Rotational levels of ²⁷Al¹²⁰Sn up to J = 80

For the ⁴Σ⁻ state of ²⁷Al¹²⁰Sn, with electron spin ignored, let ρ = r/(2.654 Å) > 0 be the scaled bond length and z = 1 − 1/ρ. At rotational quantum number J, in cm⁻¹,

H_J = 0.1087(−d²/dρ² + J(J + 1)/ρ²) + V, V = 168200z² − 195000z³ − 111000z⁴ − 377000z⁵ + 6100000z⁶.

The constant B = 0.1087 belongs to the reduced mass 22.025 u. V was fitted to CCSD(T)/def2-TZVPP energies from 2.41 to 3.11 Å (rms error 0.8 cm⁻¹ about its unrounded minimum) and made to keep a single well outside that range; the rounded numbers define H_J.

Bound the lowest eigenvalue E(J) for J ≤ 80, and the rotational constant B₀ = 0.1087⟨1/ρ²⟩ of the J = 0 state. All claims are about this model, not about experiment.

Bounds, including the coefficients of linear ones, the range of B₀'s percentage change and any figure marked "at least", are rounded outwards (lower ones down, upper ones up). Gaps and percentages come from the printed numbers.

By Sturm's theorem V ≥ 130200(z − 0.00023)² − 0.04 for all z < 1. The right side is Kratzer's potential, 130200/ρ² − 260340.1/ρ + 130140.1. Its 1/ρ² term joins the centrifugal one, leaving a Coulomb problem at any J. With g = 130200/0.1087 = 1197792.09 and n = ½ + √(g + (J + ½)²),

E(J) ≥ 130200·0.99977²·(1 − g/n²) − 0.04.

At J = 0, n = 1094.936996 and E ≥ 118.8; at J = 80, n = 1097.893429 and E ≥ 818.1. The curve 129000z², also under V and with its own g = 1186752.53, gives a lower bound β on the next level when n is raised by 1.

Trial functions ρ^p exp(−bρ) have rational moments. For J = 0 take p = 1241.9 and b = 1240, so that (2483.8 − k)⟨zᵏ⁺¹⟩ = (3.8 − 2k)⟨zᵏ⟩ + k⟨zᵏ⁻¹⟩ and ⟨z⟩ = 0.00153, ⟨z²⟩ = 0.000403880, ⟨z³⟩ = 1.200×10⁻⁶, ⟨z⁴⟩ = 4.87×10⁻⁷, ⟨z⁵⟩ = 1.11×10⁻⁹ and ⟨z⁶⟩ = 9.80×10⁻¹⁰. The kinetic energy is 0.1087·1240²/2482.8 = 67.3180 and ⟨V⟩ = 67.9327 − 0.2341 − 0.0541 − 0.0004 + 0.0060. The sum ε, rounded up below, is an upper bound, and with the variance σ² Temple's lower bound is ε − σ²/(β − ε).

J | Kratzer's bound | p | b | ε | σ² | β | Temple's bound
0 | 118.8 | 1241.9 | 1240 | 134.969 | 15.2 | 354.5 | 134.898
20 | 164.3 | 1242.2 | 1240 | 180.491 | 15.1 | 399.9 | 180.421
40 | 296.5 | 1241.2 | 1238 | 312.582 | 15.1 | 531.8 | 312.512
60 | 514.7 | 1238.8 | 1234 | 530.829 | 15.2 | 749.5 | 530.758
80 | 818.1 | 1237.1 | 1230 | 834.549 | 15.1 | 1052.2 | 834.479

At J = 80 the gap between the bounds, relative to the rotational energy 699.6, is 2.4% with Kratzer's curve (200 ms) and 0.010% with Temple's (70 ms, given β). Mixing in the powers ρ^(p−2) to ρ^(p+2) gives [834.529456, 834.529483], or 3.9×10⁻⁶% (3 ms, given β, p and b), and with ρ^(p−4) to ρ^(p+4) the gap is 1.4×10⁻⁷% (6 ms). Those nine functions give 134.949318 ≤ E(0) ≤ 134.949319, 180.471667 ≤ E(20) ≤ 180.471668, 312.562471 ≤ E(40) ≤ 312.562472, 530.809483 ≤ E(60) ≤ 530.809484 and 834.529478 ≤ E(80) ≤ 834.529479.

H_J is linear in λ = J(J + 1), so E is a minimum of linear functions and concave in λ. It lies above the chord from λ = 0 to 6480, and below the line given by the J = 0 trial function, whose ⟨1/ρ²⟩ is 2480²/(2483.8·2482.8). For all 81 values of J at once,

134.949 + 0.107959λ ≤ E(J) ≤ 134.969 + 0.108412λ.

At J = 40 (λ = 1640) this reads 312.00176 ≤ E ≤ 312.76468. The chord loses 0.56 there, against 16 for Kratzer's curve.

B₀ is the slope at λ = 0, so it lies between the slopes of the chords on either side. The operator is just as well defined for the unphysical λ = ±¼. Thirteen functions give E ≥ 134.9222139896 at λ = −¼, E ≤ 134.9493180176 at 0 and E ≥ 134.9764220366 at ¼, so 0.108416076 ≤ B₀ ≤ 0.108416112. Zero-point motion thus changes the rotational constant of ²⁷Al¹²⁰Sn by −0.2612% to −0.2611%. Dunham's first-order estimate, with ω = 2√(0.1087·168200) and a₁ = −195000/168200 − 2, is B + 3B²(1 + a₁)/ω = 0.108416964, too high by at least 8.5×10⁻⁷.

Concavity also makes the rigid rotor E(0) + B₀λ an upper bound. Its certified excess, beside the usual centrifugal estimate (0.1087²/168200)λ², is:

J | excess | estimate
20 | [0.012401, 0.012420] | 0.01239172
40 | [0.189210, 0.189272] | 0.188939
60 | [0.94267, 0.94281] | 0.94101
80 | [2.95601, 2.95625] | 2.94974

At J = 80 the estimate is too low by at least 0.0062.

Gaps and ratios use the printed bounds unless stated. Intermediate decimals and uncertified values are each rounded from full precision.